Three particles on a line with contact forces, of masses 3, 1 and 3

In the 1D continuum (ħ = 1), three particles with masses 3, 1 and 3 have
H = p₁²/6 + p₂²/2 + p₃²/6 − 4δ(x₁₂) − δ(x₁₃) − δ(x₂₃).
E is the bottom of the spectrum at zero total momentum, with no exchange symmetry imposed. Here xᵢⱼ = xᵢ − xⱼ.

Final and intermediate bounds are rounded outwards (lower ones down, upper ones up). Percentage gaps come from the printed bounds.

1. Pairs. If the momentum k is conjugate to a separation x, the lowest level of ak² − gδ(x) is −g²/(4a). A sum of such terms is at least the sum of their minima, and repulsions can be dropped. If each particle splits its kinetic energy equally among its pairs, they get a = 1/3, 1/6, 1/3, and E ≥ −(16/(1/3) + 1/(1/6) + 1/(1/3))/4 = −14.25.

2. Better shares. Each of these momenta is conjugate to its pair's separation, and is squared using p₁ + p₂ + p₃ = 0:
k₁₂ = 0.3p₁ − 0.7p₂, k₁₂² = 0.3p₁² + 0.7p₂² − 0.21p₃²
k₁₃ = p₁/6 − 5p₃/6, k₁₃² = p₁²/6 − 5p₂²/36 + 5p₃²/6
k₂₃ = 0.4p₂ − 0.6p₃, k₂₃² = −0.24p₁² + 0.4p₂² + 0.6p₃²
The kinetic energy is at least 0.625k₁₂² + 0.196k₁₃² + 0.224k₂₃², term by term:
p₁²: 0.3·0.625 + (1/6)·0.196 − 0.24·0.224 ≤ 1/6
p₂²: 0.7·0.625 − (5/36)·0.196 + 0.4·0.224 ≤ 1/2
p₃²: −0.21·0.625 + (5/6)·0.196 + 0.6·0.224 ≤ 1/6
So E ≥ −(16/0.625 + 1/0.196 + 1/0.224)/4 ≥ −8.80.

3. Local energy. The kinks of ψ = exp(−(3/4)(4|x₁₂| + 2|x₁₃| + |x₂₃|)) cancel every δ. With the particles in a given order, ψ decays along each gap at a rate that sums the coefficients across it. Let Q = Σ (change of rate at a particle)²/(its mass). With rates in units of 3/4, Hψ/ψ = −(9/32)Q. Up to symmetry the orders are
123: rates 6, 3; Q = 6²/3 + 3² + 3²/3 = 24
132: rates 6, 5; Q = 6²/3 + 1²/3 + 5² = 112/3
213: rates 5, 3; Q = 5² + 2²/3 + 3²/3 = 88/3
By Barta's inequality the worst order, 132, gives E ≥ −(9/32)·(112/3) = −10.5.

4. The same ψ as a trial state. An order's weight is its relative multiplicity (1 unless marked) over the product of its rates:
Σ weights = 1/18 + 1/30 + 1/15 = 7/45 ≤ 0.15556,
Σ weights·Q = 24/18 + (112/3)/30 + (88/3)/15 = 68/15 ≥ 4.5333,
so E ≤ −(9/32)·4.5333/0.15556 ≤ −8.19.

Result: −8.80 ≤ E ≤ −8.19. Relative to the trial state's total binding, 8.19, the gaps are 74.0% (equal shares), 7.4% (tuned shares) and 28.2% (local energy). Orders equivalent to 132 hold 21.4% of ψ², and those equivalent to 213, with the largest weight, hold 42.9%.

The same argument bounds each pair of fragments. Their largest Q add up to one of these values, each shown for one split:
23 and 1: 1² + 1²/3 = 4/3
13 and 2: 2²/3 + 2²/3 = 8/3
12 and 3: 4²/3 + 4² = 64/3
So the break-up threshold is at least −(9/32)·(64/3) = −6, and the cluster is bound by at least 2.19.

Second case. Three particles with masses 3, 1 and 3 have
H = p₁²/6 + p₂²/2 + p₃²/6 − 6δ(x₁₂) − δ(x₁₃) − δ(x₂₃).

1. Pairs. If each particle splits its kinetic energy equally among its pairs, they get a = 1/3, 1/6, 1/3, and E ≥ −(36/(1/3) + 1/(1/6) + 1/(1/3))/4 = −29.25.

2. Better shares. Each of these momenta is conjugate to its pair's separation, and is squared using p₁ + p₂ + p₃ = 0:
k₁₂ = 0.28p₁ − 0.72p₂, k₁₂² = 0.28p₁² + 0.72p₂² − 0.2016p₃²
k₁₃ = p₁/8 − 7p₃/8, k₁₃² = p₁²/8 − 7p₂²/64 + 7p₃²/8
k₂₃ = p₂/4 − 3p₃/4, k₂₃² = −3p₁²/16 + p₂²/4 + 3p₃²/4
The kinetic energy is at least 0.651k₁₂² + 0.17k₁₃² + 0.198k₂₃², term by term:
p₁²: 0.28·0.651 + (1/8)·0.17 − (3/16)·0.198 ≤ 1/6
p₂²: 0.72·0.651 − (7/64)·0.17 + (1/4)·0.198 ≤ 1/2
p₃²: −0.2016·0.651 + (7/8)·0.17 + (3/4)·0.198 ≤ 1/6
So E ≥ −(36/0.651 + 1/0.17 + 1/0.198)/4 ≥ −16.56.

3. Local energy. The kinks of ψ = exp(−(3/4)(6|x₁₂| + 2|x₁₃| + |x₂₃|)) cancel every δ. With rates in units of 3/4, Hψ/ψ = −(9/32)Q. Up to symmetry the orders are
123: rates 8, 3; Q = 8²/3 + 5² + 3²/3 = 148/3
132: rates 8, 7; Q = 8²/3 + 1²/3 + 7² = 212/3
213: rates 7, 3; Q = 7² + 4²/3 + 3²/3 = 172/3
By Barta's inequality the worst order, 132, gives E ≥ −(9/32)·(212/3) = −159/8 ≥ −19.88.

4. The same ψ as a trial state.
Σ weights = 1/24 + 1/56 + 1/21 = 3/28 ≤ 0.10715,
Σ weights·Q = (148/3)/24 + (212/3)/56 + (172/3)/21 = 127/21 ≥ 6.0476,
so E ≤ −(9/32)·6.0476/0.10715 ≤ −15.87.

Result: −16.56 ≤ E ≤ −15.87. Relative to the trial state's total binding, 15.87, the gaps are 84.3% (equal shares), 4.3% (tuned shares) and 25.3% (local energy). Orders equivalent to 132 hold 16.7% of ψ², and those equivalent to 213, with the largest weight, hold 44.4%.

The same argument bounds each pair of fragments. Their largest Q add up to one of these values, each shown for one split:
23 and 1: 1² + 1²/3 = 4/3
13 and 2: 2²/3 + 2²/3 = 8/3
12 and 3: 6²/3 + 6² = 48
So the break-up threshold is at least −(9/32)·48 = −13.5, and the cluster is bound by at least 2.37.

Third case. Three particles with masses 1, 3 and 3 have
H = p₁²/2 + p₂²/6 + p₃²/6 − δ(x₁₂) − δ(x₁₃) − 6δ(x₂₃).

1. Pairs. If each particle splits its kinetic energy equally among its pairs, they get a = 1/3, 1/3, 1/6, and E ≥ −(2/(1/3) + 36/(1/6))/4 = −55.5.

2. Better shares. Each of these momenta is conjugate to its pair's separation, and is squared using p₁ + p₂ + p₃ = 0:
k₁₂ = 0.98p₁ − p₂/50, k₁₂² = 0.98p₁² + p₂²/50 − 0.0196p₃²
k₁₃ = 0.98p₁ − p₃/50, k₁₃² = 0.98p₁² − 0.0196p₂² + p₃²/50
k₂₃ = p₂/2 − p₃/2, k₂₃² = −p₁²/4 + p₂²/2 + p₃²/2
The kinetic energy is at least 0.297k₁₂² + 0.297k₁₃² + 0.333k₂₃², term by term:
p₁²: 0.98·0.297 + 0.98·0.297 − (1/4)·0.333 ≤ 1/2
p₂²: 0.02·0.297 − 0.0196·0.297 + (1/2)·0.333 ≤ 1/6
p₃²: −0.0196·0.297 + 0.02·0.297 + (1/2)·0.333 ≤ 1/6
So E ≥ −(2/0.297 + 36/0.333)/4 ≥ −28.72.

3. Local energy. The kinks of ψ = exp(−(3/4)(|x₁₂| + |x₁₃| + 12|x₂₃|)) cancel every δ. With rates in units of 3/4, Hψ/ψ = −(9/32)Q. Up to symmetry, with relative multiplicities marked ×, the orders are
123 (×2): rates 2, 13; Q = 2² + 11²/3 + 13²/3 = 302/3
213: rates 13, 13; Q = 13²/3 + 13²/3 = 338/3
By Barta's inequality the worst order, 213, gives E ≥ −(9/32)·(338/3) = −507/16 ≥ −31.69.

4. The same ψ as a trial state.
Σ weights = 2/26 + 1/169 = 14/169 ≤ 0.082841,
Σ weights·Q = (604/3)/26 + (338/3)/169 = 328/39 ≥ 8.4102,
so E ≤ −(9/32)·8.4102/0.082841 ≤ −28.55.

Result: −28.72 ≤ E ≤ −28.55. Relative to the trial state's total binding, 28.55, the gaps are 94.4% (equal shares), 0.60% (tuned shares) and 11.0% (local energy). Orders equivalent to 213 hold 7.1% of ψ², and those equivalent to 123, with the largest weight, hold 92.9%.

The same argument bounds each pair of fragments. Their largest Q add up to one of these values, each shown for one split:
23 and 1: 12²/3 + 12²/3 = 96
13 and 2: 1² + 1²/3 = 4/3
So the break-up threshold is at least −(9/32)·96 = −27, and the cluster is bound by at least 1.55.